Two equal rooms joined by two doors

The hard box 0 < x < 4, 0 < y < 4 has a thin hard wall at x = 2, open for 0 < y < 1 and 2 < y < 3. Bound the lowest levels of the continuum −∇².

Bounds, including those on the lowest level's shift, are rounded outwards (lower ones down, upper ones up). Gaps and the shift come from the printed numbers.

Without the wall, the first levels are π²/8 = 1.234 and 5π²/16 = 3.08425. With the doors shut, the first is 5π²/16 = 3.08425. At energy E, the mode sin qy with q = mπ/4 has κ = √(q² − E), and with unit value at the wall and zero at both ends, its slope drops there by D = 2κ coth 2κ.

Weinstein's method lowers the levels by relaxing ψ = 0 on the wall to the single condition ∫gψ dy = 0. Take g = 6 on (1, 1.25), 5 on (1.25, 1.75), 12 on (1.75, 2), 10 on (3, 3.25) and 2 on (3.25, 4), so that G = ∫g sin qy dy = [6 cos(q) − cos(5q/4) + 7 cos(7q/4) − 12 cos(2q) + 10 cos(3q) − 8 cos(13q/4) − 2 cos(4q)]/q. At E = 2.51:

m | κ | D | G | G²/D ≤
1 | 1.37592i | −6.699 | 8.446 | −10.64
2 | 0.2064i | 0.9425 | 0.544 | 0.32
3 | 1.744 | 3.495 | 0.153 | 0.01
4 | 2.713 | 5.426 | −5.948 | 6.53
5 | 3.593 | 7.186 | 0.664 | 0.07
6 | 4.438 | 8.876 | 2.926 | 0.97
7 | 5.265 | 10.53 | −2.359 | 0.53
8 | 6.080 | 12.16 | 0.318 | 0.01
9 | 6.889 | 13.78 | 1.600 | 0.19
10 | 7.693 | 15.39 | 0.791 | 0.05

The later terms add at most 1.75, for a total of at most −0.21. A negative total means that the constraint removes the one level below E, so λ₁ ≥ 2.51. From above, let ψ solve −∇²ψ = Eψ in each room. Across the doors it is piecewise linear, with 0 at the ends and 1 at 0.5 and 3 at 2.5. Its transform is F = [4 sin(q/2) − 2 sin(q) − 6 sin(2q) + 12 sin(5q/2) − 6 sin(3q)]/q². At E = 2.72:

m | κ | D | F | F²D ≤
1 | 1.450224i | −11.794 | 1.5570 | −28.59
2 | 0.5026i | 0.6381 | −0.671 | 0.29
3 | 1.683 | 3.374 | −0.100 | 0.04
4 | 2.674 | 5.348 | 1.621 | 14.06
5 | 3.564 | 7.128 | −0.080 | 0.05
6 | 4.4144 | 8.829 | −0.4349 | 1.67
7 | 5.245 | 10.49 | 0.803 | 6.77
9 | 6.873 | 13.75 | −0.486 | 3.25
10 | 7.679 | 15.36 | 0.157 | 0.38
11 | 8.481 | 16.96 | 0.017 | 0.01

The modes that the table skips have F = 0. The later terms add at most 1.44, for a total of at most −0.63. This has the sign of ∫|∇ψ|² − Eψ², so λ₁ ≤ 2.72. With several functions of each kind the sums become matrices, whose negative eigenvalues count the levels. The first row below starts afresh, with a constant g on each piece of wall and a single hat function in each door, and later rows subdivide these, most finely near the wall's tips. Levels that the first row already fixes to within 0.05% are left out.

functions g, ψ | λ₁ | λ₃ | λ₅ | λ₁'s gap/shift | time
2, 2 | 2.36 to 2.72 | 3.97 to 4.55 | 6.78 to 7.61 | 71% | 0.1 s
7, 5 | 2.52 to 2.64 | 4.33 to 4.46 | 7.35 to 7.49 | 24% | 0.2 s
14, 12 | 2.562 to 2.591 | 4.376 to 4.406 | 7.403 to 7.434 | 5.7% | 0.2 s
31, 29 | 2.5748 to 2.5770 | 4.389 to 4.392 | 7.416 to 7.420 | 0.43% | 0.5 s

The shift of λ₁ from the shut room is 0.5072 to 0.5095, and the table divides by the first. This shift is also the splitting from the lowest odd state, since that ignores the doors.